Two-sided bounds on the detachment energies of HSO⁻

HSO⁻ lies in the yz plane, with z pointing from S to O and H on the +y side. It has S–H = 1.44 Å, S–O = 1.61 Å and ∠HSO = 109°. Ĥ is the Coulomb Hamiltonian of 14 electrons (12 more are frozen) in 9 orbitals: 6a′² 7a′² 8a′² 2a″² 9a′² 10a′² 3a″² of Hartree–Fock (RHF) in aug-cc-pVDZ, and the 2 virtual combinations closest to the STO-3G space. Its rounded integrals define a finite-basis problem, not the continuum one. Energies are in eV, with totals counted from E(RHF) = −472.938 Eh. The Fock levels are 6a′ −27.98 (74% on O), 7a′ −17.64 (65% on S), 8a′ −9.30 (41% on S), 2a″ −7.39 (62% on O), 9a′ −7.14 (55% on O), 10a′ −4.28 (65% on O), 3a″ −2.19 (62% on S), 11a′ 15.75 (51% on S) and 12a′ 17.98 (56% on S). Percentages are uncertified weights of orbitals on atoms and, below, of vectors in excitations i → a of the RHF determinant (only the largest are listed).

ψ is the lowest of 302 ¹A′ states (in Cs). Bound the vertical detachment energies I₁ ≤ I₂ ≤ …, counted within each symmetry, to ²A″ and ²A′ states of HSO in the same orbitals, with trial spaces of up to n + 1 holes and n particles (1h, 2h1p, …) and sharp floors under higher levels. Bounds are rounded outwards. Widths are taken from the printed bounds; other table entries, intermediate steps and diagnostics use unrounded values.

As exceptions, the intervals for I + ε and comparisons between bounds come from the printed numbers. In the tables, the Ritz value θ₁ is an upper bound, and so is rounded up.

A converged Temple bound fixes ψ's energy at −1.3312. Counted from there, Ritz values θ_j are upper bounds on I_j. Let W be the Gram matrix of their residuals, with W₁₁ = σ₁². Let β_m be level m + 1, rounded down after an untimed diagonalization and proved by a Cholesky factorization, so that I_(m+1) ≥ β_m. If θ_m < β_m, the eigenvalues of the m×m matrix θ_j δ_jk − W_jk/√((β_m − θ_j)(β_m − θ_k)) are lower bounds on I₁ to I_m (Lehmann; Temple for m = 1).

²A″ has 910 states, beginning with 92% 3a″ hole, 86% 2a″ hole, 63% 10a′ 3a″ → 12a′ and 66% 10a′ 3a″ → 12a′, and β₁ = 5.70, β₂ = 9.80 and β₃ = 10.43. The bare 3a″ hole has θ = 2.189 + 1.331, and 36% of its variance is from 2h1p terms; its largest part is 13% 2a″ 9a′ → 12a′. At 3h2p, θ₁ = 1.325, θ₂ = 5.798, W₁₁ = 4.169, W₂₂ = 5.098 and |W₁₂| = 0.8212. Temple gives I₁ ≥ 1.325 − 4.169/(5.70 − 1.325) ≈ 0.37. For m = 2 the diagonal is 1.325 − 4.169/8.475 = 0.83 and 5.798 − 5.098/4.002 = 4.52, and the coupling 0.8212/√(8.475×4.002) = 0.141, so I₁ ≥ 0.82 and I₂ ≥ 4.52.
space | size | ms | θ₁ | σ₁ | I₁ ≥ (m = 1) | I₁ ≥ (m = 2) | I₁ ≥ (m = 3) | I₂ without β₁
1h | 2 | 1 | 3.53 | 8.92 | −32.97 | −77.45 | – | [−8.34, 8.72]
2h1p | 42 | 1 | 2.34 | 6.35 | −9.63 | −6.44 | – | [−2.36, 6.74]
3h2p | 270 | 3 | 1.33 | 2.04 | 0.37 | 0.82 | −108 | [4.52, 5.80]
4h3p | 670 | 20 | 1.28 | 0.965 | 1.05 | 1.16 | 1.16 | [5.53, 5.72]
At 4h3p, m = 3 is 1.9 times as tight as Temple. At 3h2p, m = 3 is 110 times looser than Temple.

²A′ has 980 states, beginning with 90% 10a′ hole, 90% 9a′ hole, 86% 8a′ hole and 70% 3a″² → 12a′, and β₁ = 6.34, β₂ = 8.28 and β₃ = 8.49. The bare 10a′ hole has θ = 4.279 + 1.331, and 47% of its variance is from 2h1p terms; its largest part is 11% 8a′ 9a′ → 12a′. At 3h2p, Temple gives I₁ ≥ 3.176 − 1.886²/(6.34 − 3.176) ≈ 2.05.
space | size | ms | θ₁ | σ₁ | I₁ ≥ (m = 1) | I₁ ≥ (m = 2) | I₁ ≥ (m = 3) | I₂ without β₁ | I₃ without β₂
1h | 5 | 2 | 5.62 | 9.14 | −109 | – | – | ≤ 8.47 | ≤ 10.63
2h1p | 63 | 1 | 3.98 | 5.90 | −10.77 | −19.44 | – | [−4.09, 7.14] | ≤ 9.21
3h2p | 318 | 4 | 3.18 | 1.89 | 2.05 | 2.46 | −13.66 | [4.86, 6.40] | [5.02, 8.35]
4h3p | 730 | 27 | 3.13 | 0.775 | 2.93 | 3.00 | 3.01 | [6.10, 6.36] | [6.23, 8.29]
At 4h3p, m = 3 is 1.7 times as tight as Temple. At 3h2p, m = 3 is 15 times looser than Temple.

The best bounds, including those from β, compare with Koopmans' theorem (ε is the Fock level, as rounded) as follows, for the distinct tabulated levels enclosed to within 2 eV:
state | largest part | I | width/I | Koopmans' −ε | I + ε
1 ²A″ | 92% 3a″ hole | [1.16, 1.28] | 9.8% | 2.19 | [−1.03, −0.91]
1 ²A′ | 90% 10a′ hole | [3.01, 3.13] | 3.9% | 4.28 | [−1.27, −1.15]
2 ²A″ | 86% 2a″ hole | [5.70, 5.72] | 0.35% | 7.39 | [−1.69, −1.67]
2 ²A′ | 90% 9a′ hole | [6.34, 6.36] | 0.31% | 7.14 | [−0.80, −0.78]
3 ²A′ | 86% 8a′ hole | [8.28, 8.29] | 0.12% | 9.30 | [−1.02, −1.01]

So 2 ²A″ lies at least 0.62 eV below 2 ²A′, against Koopmans' order.